A bound from hypervirial identities for a linear-plus-quadratic potential in five dimensions

(a) A particle in five dimensions has H = −∇² + V with V = 9r² + r (ħ²/2m = 1). E₀ is its lowest energy. Bound E₀ from below using only the relations between the moments of an eigenstate.
(b) E₀ is its lowest energy with angular momentum ℓ = 1. The rest is as in (a).
(c) E₀ is its lowest energy with angular momentum ℓ = 3. The rest is as in (a).

Bounds are rounded outwards (lower ones down, upper ones up). Gaps and percentages come from the rounded numbers as printed.

(a) The ground state has no node, so work among radial states. Here ∇²ψ = ψ″ + 4ψ′/r, with weight r⁴.

In an eigenstate the commutator of H with rⁿ⁺¹ d/dr averages to zero. Eliminating ψ′² by the equation of motion leaves E⟨rⁿ⟩ = ⟨rⁿV + rⁿ⁺¹V′/(2n + 2)⟩ − (n(n − 3)(n + 3)/(4(n + 1)))⟨rⁿ⁻²⟩. A combination of these reads E⟨w⟩ = ⟨wU⟩, and if its weight w(r) is positive then E ≥ inf U.

Here
  n = 1: E⟨r⟩ = ⟨27r³/2 + 5r²/4 + 1/r⟩
The weight w = r gives wU = 27r³/2 + 5r²/4 + 1/r, and
  r²(U − 59/8) = 27r⁴/2 + 5r³/4 − 59r²/8 + 1 = (r − 1/2)²(27r²/2 + 59r/4 + 4) + 5r/16 ≥ 0
so E₀ ≥ 59/8 > 7.37.

Upper bound. The mean energy of any trial state is at least E₀. The state ψ = e^(−a²r²/2) has ⟨rⁿ⁺²⟩/⟨rⁿ⟩ = (n + 5)/(2a²) and ⟨r⟩ = 8/(3√π·a), and kinetic energy 5a²/2. So ⟨H⟩ = 5a²/2 + 45/(2a²) + 8/(3√π·a), which has a minimum near a = 1.76, and a = 5/3 gives E₀ ≤ 125/18 + 81/10 + 8/(5√π) = 677/45 + 8/(5√π) < 15.95.

So 7.37 ≤ E₀ ≤ 15.95, a gap of 54% of the zero-point energy. Numerically (uncertified) E₀ ≈ 15.862. On the same scale the lower bound misses it by 54%, and the upper by 0.55%.

(b) Writing ψ = rYf(r), with Y a spherical harmonic, makes f a radial function in 7 dimensions, with ∇²f = f″ + 6f′/r and weight r⁶.

Eliminating f′² by the equation of motion leaves E⟨rⁿ⟩ = ⟨rⁿV + rⁿ⁺¹V′/(2n + 2)⟩ − (n(n − 5)(n + 5)/(4(n + 1)))⟨rⁿ⁻²⟩.

Here
  n = 1: E⟨r⟩ = ⟨27r³/2 + 5r²/4 + 3/r⟩
The weight w = r gives wU = 27r³/2 + 5r²/4 + 3/r, and
  r²(U − 53/4) = 27r⁴/2 + 5r³/4 − 53r²/4 + 3 = (r − 2/3)²(27r²/2 + 77r/4 + 77/12) + 4/27 ≥ 0
so E₀ ≥ 53/4 = 13.25.

Upper bound. The state f = e^(−a²r²/2) has ⟨rⁿ⁺²⟩/⟨rⁿ⟩ = (n + 7)/(2a²) and ⟨r⟩ = 16/(5√π·a), and kinetic energy 7a²/2. So ⟨H⟩ = 7a²/2 + 63/(2a²) + 16/(5√π·a), which has a minimum near a = 1.75, and a = 7/4 gives E₀ ≤ 343/32 + 72/7 + 64/(35√π) < 22.037.

So 13.250 ≤ E₀ ≤ 22.037, a gap of 40% of the height above the bottom of the well. Numerically (uncertified) E₀ ≈ 22.0359. On the same scale the lower bound misses it by 40%, and the upper by 0.0050%.

(c) Writing ψ = r³Yf(r), with Y a spherical harmonic, makes f a radial function in 11 dimensions, with ∇²f = f″ + 10f′/r and weight r¹⁰.

Eliminating f′² by the equation of motion leaves E⟨rⁿ⟩ = ⟨rⁿV + rⁿ⁺¹V′/(2n + 2)⟩ − (n(n − 9)(n + 9)/(4(n + 1)))⟨rⁿ⁻²⟩.

Here
  n = 1: E⟨r⟩ = ⟨27r³/2 + 5r²/4 + 10/r⟩
The weight w = r gives wU = 27r³/2 + 5r²/4 + 10/r, and
  r²(U − 195/8) = 27r⁴/2 + 5r³/4 − 195r²/8 + 10 = (r − 11/12)²(27r²/2 + 26r + 6382/537) + (363/5728)(r − 46/99)² ≥ 0
so E₀ ≥ 195/8 = 24.375.

Upper bound. The state f = e^(−a²r²/2) has ⟨rⁿ⁺²⟩/⟨rⁿ⟩ = (n + 11)/(2a²) and ⟨r⟩ = 256/(63√π·a), and kinetic energy 11a²/2. So ⟨H⟩ = 11a²/2 + 99/(2a²) + 256/(63√π·a), which has a minimum near a = 1.75, and a = 7/4 gives E₀ ≤ 539/32 + 792/49 + 1024/(441√π) < 34.318.

So 24.375 ≤ E₀ ≤ 34.318, a gap of 29% of the height above the bottom of the well. Numerically (uncertified) E₀ ≈ 34.3170. On the same scale the lower bound misses it by 29%, and the upper by 0.0029%.